Building the Kantorovich potential of three electrons on 8 sites of a square lattice

A finite lattice model has three electrons, at most two per site. The sites are A (0,0), B (1,0), C (2,0), D (3,0), E (1,1), F (1,2), G (2,2), H (2,3):

  A B C D
    E
    F G
      H

The Coulomb pair energy 36/r is rounded to w = 36, 25, 18, 16, 13, 12, 11, 10 at squared distances r² = 1, 2, 4, 5, 8, 9, 10, 13. A pair on one site has w = 70. The mean occupations are ρ = A 0.3, B 0.8, C 0.3, D 0.1, E 0.4, F 0.8, G 0.2, H 0.1. A plan is a mixture of configurations (lists of occupied sites) with these means, and V is the least mean repulsion of any plan. No quantum state with these occupations has less.

The pair energies are
   A  B  C  D  E  F  G  H
A 70 36 18 12 25 16 13 10
B    70 36 18 36 18 16 11
C       70 36 25 16 18 12
D          70 16 13 16 11
E             70 36 25 16
F                70 36 25
G                   70 36
H                      70

Given any potential u on the sites, call a configuration's repulsion minus its sum of u its net energy. If c is the lowest of the 112 net energies, averaging gives V ≥ c + Σ u_i ρ_i. Start from u = 0. The lowest configuration is ADH, so V ≥ c = 12 + 10 + 11 = 33.

If every lowest configuration has at most k electrons in a set S, but ρ(S) > k, raising u on S by δ gains δ(ρ(S) − k), until a fuller configuration ties. Each step scans many sets for an S with a large gain. It lists the configurations that are lowest, then one that ties with them soonest and its present net energy.
1. S = BCEFG has ρ = 2.5 but gets none from ADH. ACH has 1 there, at 40, so δ = 7. Now u = (0, 7, 7, 0, 7, 7, 7, 0), c = 33, V ≥ 50.5.
2. S = ABE has ρ = 1.5 but gets 1 from ACH, ADH, BDH. AEH has 2 there, at 51 − 7 = 44, so δ = 11. Now u = (11, 18, 7, 0, 18, 7, 7, 0), c = 22, V ≥ 56.
3. S = EF has ρ = 1.2 but gets at most 1 from ACH, ADH, AEH, BDH. DEF has 2 there, at 65 − 18 − 7 = 40, so δ = 18. Now u = (11, 18, 7, 0, 36, 25, 7, 0), c = 4, V ≥ 59.6.
4. S = BCEG has ρ = 1.7 but gets 1 from AEH, DEF. AEG has 2 there, at 63 − 11 − 36 − 7 = 9, so δ = 5. Now u = (11, 23, 12, 0, 41, 25, 12, 0), c = −1, V ≥ 63.1.
5. S = BFG has ρ = 1.8 but gets at most 1 from AEG, AEH, BEH, CEF, DEF. BDF has 2 there, at 49 − 23 − 25 = 1, so δ = 2. Now u = (11, 25, 12, 0, 41, 27, 14, 0), c = −3, V ≥ 64.7.
6. S = ABCFGH has ρ = 2.5 but gets at most 2 from AEG, BDF, BEF, BEG, BEH, CEF, DEF. ACF has 3 there, at 50 − 11 − 12 − 27 = 0, so δ = 3. Now u = (14, 28, 15, 0, 41, 30, 17, 3), c = −9, V ≥ 66.2.
7. S = AB has ρ = 1.1 but gets at most 1 from ACF, AEG, BDF, BEF, BEG, BEH, CEF. ABF has 2 there, at 70 − 14 − 28 − 30 = −2, so δ = 7. Now u = (21, 35, 15, 0, 41, 30, 17, 3), c = −16, V ≥ 66.9.
8. S = BC has ρ = 1.1 but gets at most 1 from ABF, ACF, AEG, BDF, BEF, BEG, BEH. BCF has 2 there, at 70 − 35 − 15 − 30 = −10, so δ = 6. Now u = (21, 41, 21, 0, 41, 30, 17, 3), c = −22, V ≥ 67.5.
9. S = FGH has ρ = 1.1 but gets 1 from ABF, ACF, BCF, BDF, BEF, BEG, BEH. BFH has 2 there, at 54 − 41 − 30 − 3 = −20, so δ = 2. Now u = (21, 41, 21, 0, 41, 32, 19, 5), c = −24, V ≥ 67.7.

The lowest configurations can now be mixed into ρ, and such a plan attains the bound:
probability | configuration | repulsion | sum of u
0.2 | ACF | 18 + 16 + 16 = 50 | 74
0.2 | BEF | 36 + 18 + 36 = 90 | 114
0.2 | BEG | 36 + 16 + 25 = 77 | 101
0.1 | ABF | 36 + 16 + 18 = 70 | 94
0.1 | BCF | 36 + 18 + 16 = 70 | 94
0.1 | BDF | 18 + 18 + 13 = 49 | 73
0.1 | BFH | 18 + 11 + 25 = 54 | 78
Hence V = 0.2·50 + 0.2·90 + 0.2·77 + 0.1·70 + 0.1·70 + 0.1·49 + 0.1·54 = 67.7, which is 80.31 below the mean field, ½Σ_ij w_ij ρ_i ρ_j = 148.01. Relative to that 80.31, the gap was 43% initially, 15% after step 2, 3.7% after step 5, 1.0% after step 7 and 0.25% after step 8.